Two electrons on a 4-sphere, between two solvable couplings

Two electrons on the surface of a 4-sphere in ℝ⁵ have H = −½(∇₁² + ∇₂²) + V, with V = 16/r along the chord r, for unit radius. For a radius of 16 bohr the energy is E/256 hartree. E is the lowest level of symmetry ³Dᵉ, whose states are functions of r times x₁y₁ − x₂y₂.

Bounds are rounded outwards (lower ones down, upper ones up), and λ's fraction of the way between the solvable couplings is rounded down. Relative errors come from the printed numbers.

Write the state as f(r) times the free state with orbital momenta 0 and 2. On f, H = 5 + K + V, and means ⟨…⟩ have the weight r⁵(4 − r²)² on [0, 2]. Here Krᵏ = ¼k(k + 10) rᵏ − k(k + 4) rᵏ⁻². With V = λ/r and ε = E − 5, f = Σcₖrᵏ needs k(k + 4)cₖ = λcₖ₋₁ + [¼(k − 2)(k + 8) − ε]cₖ₋₂, with c₀ = 1.

To end at degree 3 the series needs ε = 39/4, and then c₁ = (1/5)λ, c₂ = −13/16 + (1/60)λ², c₃ = −(59/560)λ + (1/1260)λ³ and c₄ = 195/2048 − (47/8960)λ² + (1/40320)λ⁴. The largest zero of c₄, λ² = 423/4 + √7344, λ ≈ 13.83644, gives the nodeless ground state f ≈ 1 + 2.767r + 2.378r² + 0.6446r³.

To end at degree 4 the series needs ε = 14, and then c₁ = (1/5)λ, c₂ = −7/6 + (1/60)λ², c₃ = −(41/252)λ + (1/1260)λ³, c₄ = 7/24 − (373/40320)λ² + (1/40320)λ⁴ and c₅ = (991/45360)λ − (509/1814400)λ³ + (1/1814400)λ⁵. The largest zero of c₅, λ² = 509/2 + √(100521/4), λ ≈ 20.32302, gives likewise f ≈ 1 + 4.065r + 5.717r² + 3.355r³ + 0.7017r⁴.

ε(λ) is concave, being a minimum of linear functions, and λ = 16 lies at least 0.33354 of the way from 13.83644 to 20.32302, so ε ≥ 39/4 + 0.33354 × 17/4 ≥ 11.167. The two exact states, used as trial states, give the tangents 39/4 + 2.16356 × 0.666115 ≤ 11.1912 and 14 − 4.32302 × 0.645562 ≤ 11.2093, whose slopes are their means of 1/r.

At λ = 16 itself, take ε = 11.08, the best from a scan, and stop at degree 4, working with exact coefficients and rounding only for display:
f ≈ 1 + 3.2r + 3.3433r² + 1.2780r³ + 0.10823r⁴
(K + V − 11.08)f ≈ 0.03198r³ + 0.3160r⁴.
Both are positive, so Barta gives ε ≥ 11.08.
With 11.63 and degree 3:
f ≈ 1 + 3.2r + 3.2975r² + 1.1592r³
(K + V − 11.63)f ≈ −0.01712r² − 2.179r³.
Their signs differ everywhere, so the mean energy is lower and ε ≤ 11.63.

⟨Krᵏ⟩ = 0 and ⟨r⟩ = 320/231 give ⟨r²⟩ = 2, ⟨r³⟩ = 1280/429, ⟨r⁴⟩ = 32/7, ⟨r⁵⟩ = 1024/143, ⟨r⁶⟩ = 80/7, ⟨r⁷⟩ = 4096/221 and ⟨r⁸⟩ = 640/21. So Barta's unrounded f has ⟨f²⟩ ≈ 303.24, mean 11.08 + 0.102724 and variance 0.000760. The series ends at degree 4 with one change of sign at λ ≈ 9.797, where the second level is therefore at least 14, and it rises with λ, so Temple subtracts 0.000760/(14 − 11.182724).

Against the estimate ε ≈ 11.18262390 from 14 powers:
method | ε | relative error
chord | ≥ 11.167 | 0.14%
series of degree 4 | ≥ 11.08 | 0.92%
Temple | ≥ 11.18245 | 0.0016%
better tangent | ≤ 11.1912 | 0.077%
series of degree 3 | ≤ 11.63 | 4.0%
mean of Barta's f | ≤ 11.18273 | 0.00095%
Hence 16.18245 ≤ E ≤ 16.18273.